From DQ towards DQG, one inequality at a time: bromosilylene (HSiBr) with Si–H at 3.1 Å, (10e, 8o)

The model geometry is Cs, with these bond lengths in Å: Si–Br 2.25; Si–H 1.54. Angle: H–Si–Br 94°. From there Si–H is set to 3.1 Å, the pieces moving rigidly. H is the Coulomb Hamiltonian of 10 electrons in the 8 natural orbitals of a ¹A′ CASSCF/cc-pVDZ solution, with 20 inner orbitals (15 a′, 5 a″) kept full. This finite model is defined by its integrals in double precision, and its lower bounds say nothing about the continuum.

Orbitals (Cs labels; main atomic weights):
1 (a′): Br 4p
2 (a″): Br 4pπ
3 (a′): σ(Si–Br); Br 4p 68%, Si 3s 18%
4 (a′): on Si; Si 3s 73%, Si 3p 18%
5 (a′): σ(Si–H); H 1s 54%, Si 3p 43%
6 (a′): σ*(Si–H); Si 3p 51%, H 1s 45%
7 (a″): Si 3pπ
8 (a′): σ*(Si–Br); Si 3p 55%, Br 4p 23%, non-valence 12%

The determinant Φ with occupations |22222000⟩ lies at −2861.7297 hartree. E is H's lowest singlet eigenvalue, in millihartree (mEh) from there, and −E will be called the correlation energy. Starting from the DQ lower bound, how much does each short violated inequality of type G buy?

Energy bounds are rounded outwards (lower ones down, upper ones up). The gaps and percentages that follow come from the printed numbers.

⟨H⟩ is linear in the one- and two-electron density matrices (the moments), so its minimum under conditions that every state obeys is a lower bound, here certified in interval arithmetic. The minimizing moments are called the optimum. With annihilators a, occupations n = a†a and their total N, ⟨B†B⟩ ≥ 0 for any linear combination B of monomials aa (D), a†a† (Q) or a†a (G). The moments are spin-invariant, and obey the sum rules ⟨X(N − 10)⟩ = ⟨XS_z⟩ = 0 for X = 1 or a†a.

Full CI (616 ¹A′ functions) gives a state Ψ with the leading weights |22222000⟩ 0.740, |22220200⟩ 0.214, |22202020⟩ 0.017, |22200220⟩ 0.0052, |22022002⟩ 0.0041, |21122011⟩ 0.0024 and occupations 1.996, 1.991, 1.981, 1.942, 1.549, 0.453, 0.062, 0.026. Ψ proves E ≤ −117.50 and is numerically exact, so a lower bound's gap to that is its own slack. DQ gives E ≥ −278.7, a gap of 137% of the correlation energy, and DQG gives E ≥ −123.55 (5.1%, in 0.2 s). Each step below finds a few monomials that expose a violation in the last optimum, imposes the condition on all their combinations (a small block of its matrix), and minimizes again. Progress is given as a share of the way from DQ to DQG. Moments are uncertified, and those of the DQ optimum include the occupations 1.732, 1.742, 1.852, 1.777, 1.205, 0.753, 0.700, 0.239.

Step 1. The optimum violates G on orbitals 6 [σ*(Si–H)] and 8 [σ*(Si–Br)]. For B = a†₆↑a₈↑, B†B = (1−n₆↑)n₈↑ = n₈↑ − n₆↑n₈↑ has the mean 0.010 in Ψ, but −0.117 in that optimum. Then E ≥ −277.6, up by 1.1, and 0.7% of the way.

Step 2. The optimum violates G on orbitals 3 [σ(Si–Br)], 5 [σ(Si–H)], 6 [σ*(Si–H)] and 8 [σ*(Si–Br)]. Take B₁ = a†₈↑a₆↓ and B₂ = a†₃↑a₅↓.
rounded mean of | Ψ | after step 1
B₁†B₁ = n₆↓(1−n₈↑) = n₆↓ − n₆↓n₈↑ | 0.222 | 0.243
B₂†B₂ = (1−n₃↑)n₅↓ = n₅↓ − n₃↑n₅↓ | 0.007 | −0.012
B₁†B₂ = a†₆↓a₈↑a†₃↑a₅↓ = a†₃↑a†₆↓a₈↑a₅↓ | 0.000 | 0.146
The last column's −0.012 for B₂ is already impossible, and the cross term makes it worse. For B = B₁ − 2B₂, ⟨B†B⟩ = 0.243 − 4×0.012 − 4×0.146 = −0.389, against 0.250 in Ψ. Then E ≥ −273.0, up by 4.6, and 3.7% of the way.

Step 3. The optimum violates G on orbitals 3 [σ(Si–Br)], 5 [σ(Si–H)], 6 [σ*(Si–H)] and 8 [σ*(Si–Br)]. Take B₁ = a†₆↑a₃↓ and B₂ = a†₅↑a₈↓.
rounded mean of | Ψ | after step 2
B₁†B₁ = n₃↓(1−n₆↑) = n₃↓ − n₃↓n₆↑ | 0.767 | 0.606
B₂†B₂ = (1−n₅↑)n₈↓ = n₈↓ − n₅↑n₈↓ | 0.003 | −0.013
B₁†B₂ = a†₃↓a₆↑a†₅↑a₈↓ = a†₃↓a†₅↑a₈↓a₆↑ | 0.013 | 0.145
The last column's −0.013 for B₂ is already impossible, and the cross term makes it worse. For B = B₁ − 3B₂, ⟨B†B⟩ = 0.606 − 9×0.013 − 6×0.145 = −0.381, against 0.716 in Ψ. Then E ≥ −271.9, up by 1.1, and 4.4% of the way.

Step 4. The optimum violates G on orbitals 7 [Si 3pπ] and 8 [σ*(Si–Br)]. For B = a†₇↑a₈↑, B†B = (1−n₇↑)n₈↑ = n₈↑ − n₇↑n₈↑ has the mean 0.012 in Ψ, but −0.045 in that optimum. Then E ≥ −270.8, up by 1.1, and 5.1% of the way.

Step 5. The optimum violates G on orbitals 5 [σ(Si–H)] and 8 [σ*(Si–Br)]. Take B₁ = a†₅↑a₈↑ and B₂ = a†₅↓a₈↓.
rounded mean of | Ψ | after step 4
B₁†B₁ = (1−n₅↑)n₈↑ = n₈↑ − n₅↑n₈↑ | 0.003 | −0.018
B₂†B₂ = (1−n₅↓)n₈↓ = n₈↓ − n₅↓n₈↓ | 0.003 | −0.018
B₁†B₂ = a†₈↑a₅↑a†₅↓a₈↓ = −a†₅↓a†₈↑a₈↓a₅↑ | 0.000 | −0.043
The last column's −0.018 for B₁ is already impossible, and the cross term makes it worse. For B = B₁ + B₂, ⟨B†B⟩ = −0.018 − 0.018 − 2×0.043 = −0.122, against 0.006 in Ψ. Then E ≥ −270.0, up by 0.8, and 5.6% of the way.

Step 6. The optimum violates G on orbitals 2 [Br 4pπ], 5 [σ(Si–H)], 6 [σ*(Si–H)] and 7 [Si 3pπ]. Take B₁ = a†₇↑a₅↓ and B₂ = a†₂↑a₆↓.
rounded mean of | Ψ | after step 5
B₁†B₁ = n₅↓(1−n₇↑) = n₅↓ − n₅↓n₇↑ | 0.752 | 0.427
B₂†B₂ = (1−n₂↑)n₆↓ = n₆↓ − n₂↑n₆↓ | 0.001 | 0.044
B₁†B₂ = a†₅↓a₇↑a†₂↑a₆↓ = a†₂↑a†₅↓a₇↑a₆↓ | −0.009 | −0.202
In the last column the cross term's size exceeds the Cauchy–Schwarz limit √(0.427×0.044) = 0.137. For B = B₁ + 2B₂, ⟨B†B⟩ = 0.427 + 4×0.044 − 4×0.202 = −0.205, against 0.720 in Ψ. Then E ≥ −269.4, up by 0.6, and 6.0% of the way.

Step 7. The optimum violates G on orbitals 2 [Br 4pπ], 4 [on Si], 7 [Si 3pπ] and 8 [σ*(Si–Br)]. Take B₁ = a†₇↑a₂↑, B₂ = a†₄↑a₈↑ and B₃ = a†₄↓a₈↓.
rounded mean of | Ψ | after step 6
B₁†B₁ = n₂↑(1−n₇↑) = n₂↑ − n₂↑n₇↑ | 0.969 | 0.668
B₂†B₂ = (1−n₄↑)n₈↑ = n₈↑ − n₄↑n₈↑ | 0.004 | 0.049
B₃†B₃ = (1−n₄↓)n₈↓ = n₈↓ − n₄↓n₈↓ | 0.004 | 0.049
B₁†B₂ = a†₂↑a₇↑a†₄↑a₈↑ = a†₂↑a†₄↑a₈↑a₇↑ | −0.022 | −0.210
B₁†B₃ = a†₂↑a₇↑a†₄↓a₈↓ = a†₂↑a†₄↓a₈↓a₇↑ | −0.023 | −0.206
B₂†B₃ = a†₈↑a₄↑a†₄↓a₈↓ = −a†₄↓a†₈↑a₈↓a₄↑ | 0.001 | 0.000
For B = B₁ + 2B₂ + 2B₃, the last column gives ⟨B†B⟩ = 0.668 + 4×0.049 + 4×0.049 − 4×0.210 − 4×0.206 + 8×0.000 = −0.604, against 0.829 in Ψ. Then E ≥ −268.7, up by 0.7, and 6.4% of the way.

Step 8. The optimum violates G on orbitals 3 [σ(Si–Br)], 7 [Si 3pπ] and 8 [σ*(Si–Br)]. Take B₁ = a†₇↑a₃↑ and B₂ = a†₇↑a₈↑.
rounded mean of | Ψ | after step 7
B₁†B₁ = n₃↑(1−n₇↑) = n₃↑ − n₃↑n₇↑ | 0.961 | 0.626
B₂†B₂ = (1−n₇↑)n₈↑ = n₈↑ − n₇↑n₈↑ | 0.012 | 0.000
B₁†B₂ = (1 − n₇↑)a†₃↑a₈↑ | 0.000 | 0.148
In the last column B₂ has a mean square of about zero, which by Cauchy–Schwarz leaves no room for such a cross term. For B = B₁ − 3B₂, ⟨B†B⟩ = 0.626 + 9×0.000 − 6×0.148 = −0.262, against 1.069 in Ψ. Then E ≥ −266.9, up by 1.8, and 7.6% of the way.

Step 9. The optimum violates G on orbitals 4 [on Si] and 8 [σ*(Si–Br)]. Take B₁ = a†₄↑a₈↓ and B₂ = a†₄↑a₄↓.
rounded mean of | Ψ | after step 8
B₁†B₁ = (1−n₄↑)n₈↓ = n₈↓ − n₄↑n₈↓ | 0.003 | 0.060
B₂†B₂ = (1−n₄↑)n₄↓ = n₄↓ − n₄↑n₄↓ | 0.004 | 0.003
B₁†B₂ = (1 − n₄↑)a†₈↓a₄↓ | 0.000 | −0.060
In the last column the cross term's size exceeds the Cauchy–Schwarz limit √(0.060×0.003) = 0.013. For B = B₁ + B₂, ⟨B†B⟩ = 0.060 + 0.003 − 2×0.060 = −0.057, against 0.007 in Ψ. Then E ≥ −266.5, up by 0.4, and 7.9% of the way.

Step 10. The optimum violates G on orbitals 3 [σ(Si–Br)], 5 [σ(Si–H)], 6 [σ*(Si–H)] and 8 [σ*(Si–Br)]. Take B₁ = a†₆↓a₅↓, B₂ = a†₅↑a₆↑ and B₃ = a†₃↑a₈↑.
rounded mean of | Ψ | after step 9
B₁†B₁ = n₅↓(1−n₆↓) = n₅↓ − n₅↓n₆↓ | 0.772 | 0.535
B₂†B₂ = (1−n₅↑)n₆↑ = n₆↑ − n₅↑n₆↑ | 0.224 | 0.256
B₃†B₃ = (1−n₃↑)n₈↑ = n₈↑ − n₃↑n₈↑ | 0.009 | 0.052
B₁†B₂ = a†₅↓a₆↓a†₅↑a₆↑ = a†₅↑a†₅↓a₆↓a₆↑ | −0.414 | −0.245
B₁†B₃ = a†₅↓a₆↓a†₃↑a₈↑ = −a†₃↑a†₅↓a₈↑a₆↓ | −0.013 | −0.126
B₂†B₃ = a†₆↑a₅↑a†₃↑a₈↑ = −a†₃↑a†₆↑a₈↑a₅↑ | 0.008 | −0.071
For B = B₁ + B₂ + 2B₃, the last column gives ⟨B†B⟩ = 0.535 + 0.256 + 4×0.052 − 2×0.245 − 4×0.126 − 4×0.071 = −0.279, against 0.184 in Ψ. Then E ≥ −265.2, up by 1.3, and 8.7% of the way.

Some later steps, taken in the same way:
step | type | the block's lowest eigenvalue | E ≥ | of the way | gap over −E
15 | G | −0.021 | −263.8 | 9.6% | 125%
20 | G | −0.018 | −262.5 | 10% | 123%
30 | G | −0.013 | −257.9 | 13% | 119%
40 | G | −0.0075 | −257.0 | 14% | 119%

At step 10, withdrawing the block of step 1, 2, 3, 4, 5, 6, 7, 8, 9 or 10 would cost 6.7, 0.3, 1.5, under 0.1, 1.2, 0.8, 0.7, 1.9, 0.7 or 1.3 mEh. After step 40, the whole matrix still has an eigenvalue of −0.92 in G.